Freezing one spin at a time: a lower bound for a 12-site piece of the triangular lattice in the Hubbard model

The sites, with one orbital each, lie on a triangular grid:

   1   2
 3   4   5       6
   7   8   9  10  11
            12

The 20 nearest-neighbour bonds are 1–2, 3–4–5, 7–8–9–10–11, 1–3, 1–4, 2–4, 2–5, 3–7, 4–7, 4–8, 5–8, 5–9, 6–10, 6–11, 9–12 and 10–12. The Hamiltonian is H = −t Σ hᵢⱼ + U Σ nᵢ↑nᵢ↓, where hᵢⱼ = Σσ (c†ᵢσ cⱼσ + h.c.) hops along a bond. Here t = 1 and U = 2, so energies are in units of t.

We bound E₀, the lowest energy of this finite lattice model with 12 electrons, from below using only 12×12 matrices.

Bounds are rounded outwards (lower ones down, upper ones up), unless marked “about”. Gaps and percentages come from the printed numbers.

The one-electron levels are −3.826, −2.616, −1.536, −1, −0.625, 0.699, 1 (twice), 1.338, 1.526, 2 and 2.039, so 12 free electrons close a shell below a gap of 0.301. Minimizing the one-body part and the interaction separately gives about −17.81. From above, the best determinant found, which breaks spin symmetry with |n↑ − n↓| up to 0.60, gives −11.724 and a Lanczos vector of spin 0 over 853,776 determinants gives E₀ ≤ −12.397, a correlation energy of 0.673.

Every multiplet has a state with six electrons of each spin. Write H = H↑ + H↓, where H↑ has the up spins' one-body terms and half of the interaction. The down electrons don't move in H↑ (a Falicov–Kimball model), so its minimum is found by freezing them on six sites, raising those by 1, and filling the lowest six levels. H↓ has the same minimum. There are 924 patterns, in 370 symmetry classes, and all were bounded in interval arithmetic in 0.02 s. These are the lowest eight and the highest two. A bond is cut if just one of its ends holds a frozen electron.

frozen on | equivalent patterns | bonds cut | moving electrons there | energy ≥
{1, 4, 5, 6, 8, 10} | 4 | 13 | 1.88 | −6.7011
{4, 5, 6, 8, 10, 11} | 1 | 10 | 2.06 | −6.6673
{3, 4, 5, 6, 9, 10} | 4 | 13 | 1.86 | −6.6645
{1, 4, 5, 6, 10, 11} | 2 | 11 | 2.00 | −6.6584
{3, 4, 5, 6, 10, 11} | 2 | 11 | 2.04 | −6.6454
{1, 4, 5, 6, 9, 10} | 4 | 13 | 1.88 | −6.6419
{1, 4, 5, 6, 8, 11} | 2 | 11 | 1.99 | −6.6291
{4, 5, 6, 8, 9, 10} | 2 | 10 | 2.03 | −6.6103
{1, 2, 3, 6, 11, 12} | 2 | 9 | 2.39 | −6.0237
{1, 2, 3, 6, 7, 12} | 2 | 10 | 2.31 | −5.9995

With {1, 4, 5, 6, 8, 10} frozen, the filled levels are −3.228, −2.178, −1.076, −0.796, −0.233 and 0.810, and the next is 1.506. Before rounding, the filled levels add up to the table's first energy, so E₀ ≥ 2×(−6.7011) = −13.4022. That closes 81% of the distance from −17.81 to the upper bound and leaves 149% of the correlation energy.

Nothing yet makes the frozen and the moving electrons share one density, as the two spins do at Sᶻ = 0 in any multiplet. Adding Σ wᵢ(nᵢ↑ − nᵢ↓) to H↑ and subtracting it from H↓ leaves H unchanged, and keeps the halves mirror images. A moving electron now pays wᵢ and a frozen one −wᵢ. The table gives mean densities per spin and site for the pattern above, each rounded on its own, and tuned values of w, with w₁ = 0.

equivalent sites | frozen | moving | trial state | w
1, 3 | 1/2 | 0.53 | 0.55 | 0
2, 7 | 0 | 0.71 | 0.56 | 0.03
4 | 1 | 0.27 | 0.43 | −0.15
5, 8 | 1 | 0.35 | 0.47 | −0.03
6, 11 | 1/2 | 0.42 | 0.43 | −0.01
9 | 0 | 0.63 | 0.54 | −0.03
10 | 1 | 0.30 | 0.44 | −0.07
12 | 0 | 0.78 | 0.56 | 0.08

lowest patterns now | bonds cut | filled levels' sum ≥ | Σw over the pattern | energy ≥
{1, 2, 5, 6, 8, 10} | 12 | −6.5427 | −0.11 | −6.4327
{2, 4, 6, 7, 11, 12} | 12 | −6.4616 | −0.03 | −6.4316
{2, 4, 6, 7, 9, 12} | 14 | −6.4815 | −0.05 | −6.4315
{1, 2, 5, 6, 7, 10} | 13 | −6.4813 | −0.05 | −6.4313
{1, 2, 5, 6, 8, 11} | 10 | −6.4810 | −0.05 | −6.4310
{1, 4, 5, 6, 8, 12} | 13 | −6.5697 | −0.14 | −6.4297

So E₀ ≥ 2×(−6.4327) = −12.8654, and the gap shrinks by 53%, to 70% of the correlation energy. For other U and electron numbers N the same steps give:

U | N | a lowest pattern at w = 0 | bonds cut | E₀ ≥ | with tuned w | E₀ ≤ (determinant)
−4 | 12 | {1, 5, 6, 7, 11, 12} | 14 | −34.238 | −33.850 | −31.703
0.5 | 12 | {4, 5, 6, 8, 10, 11} | 10 | −16.615 | −16.340 | −16.253
4 | 12 | {1, 4, 5, 7, 9, 10} | 14 | −10.238 | −9.576 | −6.762
8 | 12 | {1, 4, 5, 7, 9, 10} | 14 | −6.728 | −6.061 | −3.467
16 | 12 | {1, 4, 5, 7, 9, 10} | 14 | −3.682 | −3.384 | −1.748
2 | 6 | {2, 7, 12} | 8 | −15.330 | −14.706 | −14.318
2 | 8 | {4, 6, 11, 12} | 10 | −16.292 | −15.966 | −15.183
2 | 10 | {1, 4, 5, 6, 10} | 13 | −15.898 | −15.782 | −15.011
2 | 14 | {1, 3, 4, 5, 8, 9, 10} | 10 | −9.793 | −9.120 | −7.929
2 | 16 | {2, 4, 5, 7, 8, 9, 10, 12} | 6 | −5.022 | −4.089 | −3.062
2 | 18 | {1, 2, 3, 4, 5, 7, 8, 9, 10} | 4 | 1.093 | 1.796 | 2.454